Density-matrix bounds for FSiN as the Si–N bond stretches, (8e, 7o)

The model geometry is linear, with these bond lengths in Å: Si–N 1.56; Si–F 1.60. From there Si–N is set to r = 1.3, 1.56, 1.9, 2.3, 2.7, 3.1 and 3.9 Å, the pieces moving rigidly. At each point H is the Coulomb Hamiltonian of 8 electrons in the 7 natural orbitals of a ¹A₁ CASSCF/cc-pVDZ solution, with 11 inner orbitals (7 a₁, 2 b₁, 2 b₂) kept full. This finite model is defined by its integrals in double precision, and its lower bounds say nothing about the continuum.

Orbitals at 1.56 Å (C2v labels; main atomic weights):
1 (a₁): mainly s (σ); N 2s 78%, Si 3p 14%
2 (b₁), 3 (b₂): π(Si–N); N 2p 65%, Si 3p 33%
4 (a₁): σ(Si–N); N 2p 55%, Si 3s 33%
5 (a₁): σ*(Si–N); Si 3s 47%, N 2p 39%
6 (b₁), 7 (b₂): π*(Si–N); Si 3p 59%, N 2p 34%

E(r) is H's lowest singlet eigenvalue, in millihartree (mEh) from −442.690 hartree. The correlation energy will mean its depth below the restricted Hartree–Fock solution of H that is reached from Φ, the closed-shell determinant of these orbitals with most weight in that state. How do the lower bounds hold up along this path, and do MP2 or coupled cluster fall below them?

Energy bounds are rounded outwards (lower ones down, upper ones up), and MP2, CCSD and CCSD(T) energies towards E. The bounds' gaps, and the percentages that follow, come from the printed numbers.

⟨H⟩ is linear in the one- and two-electron density matrices (the moments), so its minimum under conditions that every state obeys is a lower bound, here certified in interval arithmetic. The minimizing moments are called the optimum. With annihilators a, occupations n = a†a and their total N, ⟨B†B⟩ ≥ 0 for any linear combination B of monomials aa (D), a†a† (Q) or a†a (G). For aaa (T1) or a†aa (T2), the three-electron terms cancel in ⟨B†B + BB†⟩ ≥ 0. The moments are spin-invariant, and obey the sum rules ⟨X(N − 8)⟩ = ⟨XS_z⟩ = 0 for X = 1 or a†a.

Full CI gives the trial state Ψ (¹A₁), which is numerically exact, so the gaps below are the lower bounds' own slack.
r | natural occupations | weight of Φ | correlation energy | E ≤
1.3 Å | 2.00 1.95 1.95 1.94 0.06 0.05 0.05 | 0.92 | 125 | −24.548
1.56 Å | 2.00 1.92 1.92 1.91 0.09 0.09 0.09 | 0.88 | 155 | −155.454
1.9 Å | 1.99 1.87 1.85 1.85 0.15 0.15 0.14 | 0.80 | 181 | −116.53
2.3 Å | 1.99 1.78 1.71 1.71 0.29 0.29 0.23 | 0.66 | 179 | −35.22
2.7 Å | 1.99 1.59 1.45 1.45 0.53 0.53 0.46 | 0.43 | 185 | 14.24
3.1 Å | 2.00 1.28 1.16 1.16 0.82 0.82 0.76 | 0.19 | 208 | 31.97
3.9 Å | 2.00 1.06 1.03 1.03 0.97 0.97 0.94 | 0.08 | 268 | 37.095

Lower bounds, with each gap as a share of the correlation energy:
r | DQ | DQG | DQG+T1 | DQG+T1+T2
1.3 Å | −656 (505%) | −31.48 (5.5%) | −29.40 (3.9%) | −25.437 (0.71%)
1.56 Å | −938 (505%) | −166.49 (7.1%) | −163.06 (4.9%) | −157.054 (1.0%)
1.9 Å | −1113 (551%) | −134.48 (9.9%) | −128.61 (6.7%) | −119.78 (1.8%)
2.3 Å | −1305 (709%) | −60.9 (14%) | −51.32 (9.0%) | −40.89 (3.2%)
2.7 Å | −1481 (808%) | −12.2 (14%) | 0.73 (7.3%) | 7.99 (3.4%)
3.1 Å | −1628 (798%) | 16.24 (7.6%) | 26.40 (2.7%) | 29.13 (1.4%)
3.9 Å | −1834 (698%) | 33.11 (1.5%) | 36.941 (0.057%) | 37.013 (0.031%)
mean seconds | 0.05 | 0.08 | 0.2 | 0.8

Next is the DQG optimum, uncertified. An eigenvalue is the least value of a condition's mean square over B with coefficients of norm 1 (– if above −10⁻⁵). At 2.7 Å and 3.1 Å another singlet is so close that the optimum may resemble a mixture of states.
r | DQG gap | largest difference from Ψ's occupations | T1 eigenvalue | T2 eigenvalue | gap closed by T1
1.3 Å | 6.932 | 0.0070 | −0.0047 | −0.0071 | 30%
1.56 Å | 11.036 | 0.013 | −0.011 | −0.015 | 31%
1.9 Å | 17.95 | 0.022 | −0.021 | −0.026 | 33%
2.3 Å | 25.68 | 0.066 | −0.045 | −0.062 | 37%
2.7 Å | 26.44 | 0.12 | −0.068 | −0.11 | 49%
3.1 Å | 15.73 | 0.32 | −0.096 | −0.13 | 65%
3.9 Å | 3.985 | 0.40 | −0.14 | −0.15 | 96%

At 1.56 Å, Ψ has the leading weights |2222000⟩ 0.877, |2121110⟩ 0.022, |2211101⟩ 0.022 (digits are occupations of that point's natural orbitals, in order). The DQG optimum violates T1, for example on orbitals 2 [π(Si–N)], 4 [σ(Si–N)] and 6 [π*(Si–N)]. Take B₁ = a₆↑a₄↓a₄↑ and B₂ = a₆↑a₂↓a₂↑ (braces are anticommutators).
rounded mean of | Ψ | DQG
{B₁†, B₁} = n₄↑n₄↓n₆↑ + (1−n₄↑)(1−n₄↓)(1−n₆↑) = 1 − n₄↑ − n₄↓ − n₆↑ + n₄↑n₄↓ + n₄↑n₆↑ + n₄↓n₆↑ | 0.043 | 0.040
{B₂†, B₂} = n₂↑n₂↓n₆↑ + (1−n₂↑)(1−n₂↓)(1−n₆↑) | 0.004 | 0.000
{B₁†, B₂} = [n₆↑ + (1−n₆↑)]a†₄↑a†₄↓a₂↓a₂↑ = a†₄↑a†₄↓a₂↓a₂↑ | 0.011 | 0.015
In the last column B₂ has a mean square of about zero, which by Cauchy–Schwarz leaves no room for such a cross term. For B = B₁ − 2B₂, ⟨B†B + BB†⟩ = 0.040 + 4×0.000 − 4×0.015 = −0.020, against 0.015 in Ψ. Alone, this 2×2 block gives E ≥ −166.42, closing 0.6% of the gap.

That optimum also violates T2, for example on orbitals 2, 3 [π(Si–N)], 4 [σ(Si–N)], 5 [σ*(Si–N)] and 7 [π*(Si–N)]. Take B₁ = a†₂↓a₅↑a₃↑ and B₂ = a†₂↓a₇↑a₄↑.
rounded mean of | Ψ | DQG
{B₁†, B₁} = (1−n₂↓)n₃↑n₅↑ + n₂↓(1−n₃↑)(1−n₅↑) = n₂↓ − n₂↓n₃↑ − n₂↓n₅↑ + n₃↑n₅↑ | 0.0349 | 0.0406
{B₂†, B₂} = (1−n₂↓)n₄↑n₇↑ + n₂↓(1−n₄↑)(1−n₇↑) | 0.0330 | 0.0282
{B₁†, B₂} = [(1−n₂↓) + n₂↓]a†₃↑a†₅↑a₇↑a₄↑ = a†₃↑a†₅↑a₇↑a₄↑ | 0.0306 | 0.0360
In the last column the cross term's size exceeds the Cauchy–Schwarz limit √(0.0406×0.0282) = 0.0338. For B = B₁ − B₂, ⟨B†B + BB†⟩ = 0.0406 + 0.0282 − 2×0.0360 = −0.0032, against 0.0067 in Ψ. Alone, this 2×2 block gives E ≥ −166.43, closing 0.5% of the gap.

At 2.7 Å, where the DQG gap is largest in mEh, Ψ has the leading weights |2222000⟩ 0.432, |2112101⟩ 0.067, |2121011⟩ 0.067. The DQG optimum violates T2, for example on orbitals 2 [σ(Si–N)] and 3, 4 [π(Si–N)]. For B = a†₂↓a₄↑a₃↑, {B†, B} = (1−n₂↓)n₃↑n₄↑ + n₂↓(1−n₃↑)(1−n₄↑) = n₂↓ − n₂↓n₃↑ − n₂↓n₄↑ + n₃↑n₄↑ has the mean 0.043 in Ψ, but −0.071 in that optimum. Alone, this inequality gives E ≥ −11.4, closing 3.0% of the gap.

That optimum also violates T1, for example on orbitals 2 [σ(Si–N)], 3 [π(Si–N)], 5, 6 [π*(Si–N)] and 7 [σ*(Si–N)]. Take B₁ = a₇↑a₆↑a₃↓ and B₂ = a₆↑a₅↑a₂↓.
rounded mean of | Ψ | DQG
{B₁†, B₁} = n₃↓n₆↑n₇↑ + (1−n₃↓)(1−n₆↑)(1−n₇↑) = 1 − n₃↓ − n₆↑ − n₇↑ + n₃↓n₆↑ + n₃↓n₇↑ + n₆↑n₇↑ | 0.138 | 0.166
{B₂†, B₂} = n₂↓n₅↑n₆↑ + (1−n₂↓)(1−n₅↑)(1−n₆↑) | 0.079 | −0.007
{B₁†, B₂} = −[n₆↑ + (1−n₆↑)]a†₃↓a†₇↑a₅↑a₂↓ = −a†₃↓a†₇↑a₅↑a₂↓ | 0.078 | 0.063
The last column's −0.007 for B₂ is already impossible, and the cross term makes it worse. For B = B₁ − 2B₂, ⟨B†B + BB†⟩ = 0.166 − 4×0.007 − 4×0.063 = −0.114, against 0.142 in Ψ. Alone, this 2×2 block gives E ≥ −12.0, closing 0.8% of the gap.

At 3.9 Å, Ψ has the leading weights |2211110⟩ 0.091, |2112101⟩ 0.086, |2121011⟩ 0.086. The DQG optimum violates T1, for example on orbitals 2 [σ(Si–N)], 3 [π(Si–N)], 5 [π*(Si–N)] and 7 [σ*(Si–N)]. Take B₁ = a₃↓a₃↑a₂↑ and B₂ = a₇↑a₅↑a₃↓.
rounded mean of | Ψ | DQG
{B₁†, B₁} = n₂↑n₃↑n₃↓ + (1−n₂↑)(1−n₃↑)(1−n₃↓) = 1 − n₂↑ − n₃↑ − n₃↓ + n₂↑n₃↑ + n₂↑n₃↓ + n₃↑n₃↓ | 0.341 | 0.320
{B₂†, B₂} = n₃↓n₅↑n₇↑ + (1−n₃↓)(1−n₅↑)(1−n₇↑) | 0.053 | −0.005
{B₁†, B₂} = [n₃↓ + (1−n₃↓)]a†₂↑a†₃↑a₇↑a₅↑ = a†₂↑a†₃↑a₇↑a₅↑ | −0.109 | 0.105
The last column's −0.005 for B₂ is already impossible, and the cross term makes it worse. For B = B₁ − 2B₂, ⟨B†B + BB†⟩ = 0.320 − 4×0.005 − 4×0.105 = −0.120, against 0.989 in Ψ. Alone, this 2×2 block gains next to nothing.

MP2, CCSD (iterated from the CISD amplitudes) and CCSD(T) are floating-point values for the same H, on the restricted Hartree–Fock solution that Φ relaxes to. A value below a lower bound is marked with the first rung that shows it. Unmarked values lie above E.
r | HOMO–LUMO gap (hartree) | MP2 | CCSD | CCSD(T)
1.3 Å | 0.67 | −22.3 | −22.3 | −22.91
1.56 Å | 0.56 | −161.1 < DQG+T1+T2 | −151.2 | −152.3
1.9 Å | 0.49 | −99.0 | −107.6 | −113.6
2.3 Å | 0.36 | 26.4 | −10.3 | −32.0
2.7 Å | 0.26 | 103.4 | 41.8 | 34.3
3.1 Å | 0.20 | 134.4 | 48.0 | 45.9
3.9 Å | 0.15 | 118.6 | 198.5 | −26.7 < DQG
MP2 is below this H's exact energy at 1.56 Å, by at least −157.054 − (−161.1) = 4.046 mEh (2.6% of the correlation energy). CCSD(T) is below this H's exact energy at 3.9 Å, by at least 37.013 − (−26.7) = 63.713 mEh (24% of the correlation energy).

One point's lower bound and another's upper bound enclose E(3.9 Å) − E(1.56 Å), which the trial energies put at 192.549.
conditions | at least | at most | width over that
DQG | 33.11 − (−155.454) = 188.564 | 37.095 − (−166.49) = 203.585 | 7.8%
DQG+T1 | 36.941 − (−155.454) = 192.395 | 37.095 − (−163.06) = 200.155 | 4.0%
DQG+T1+T2 | 37.013 − (−155.454) = 192.467 | 37.095 − (−157.054) = 194.149 | 0.87%
DQG proves that 1.56 Å is the lowest of these points in this orbital space, whereas DQ cannot rule out 1.3 Å, 1.9 Å, 2.3 Å, 2.7 Å, 3.1 Å or 3.9 Å.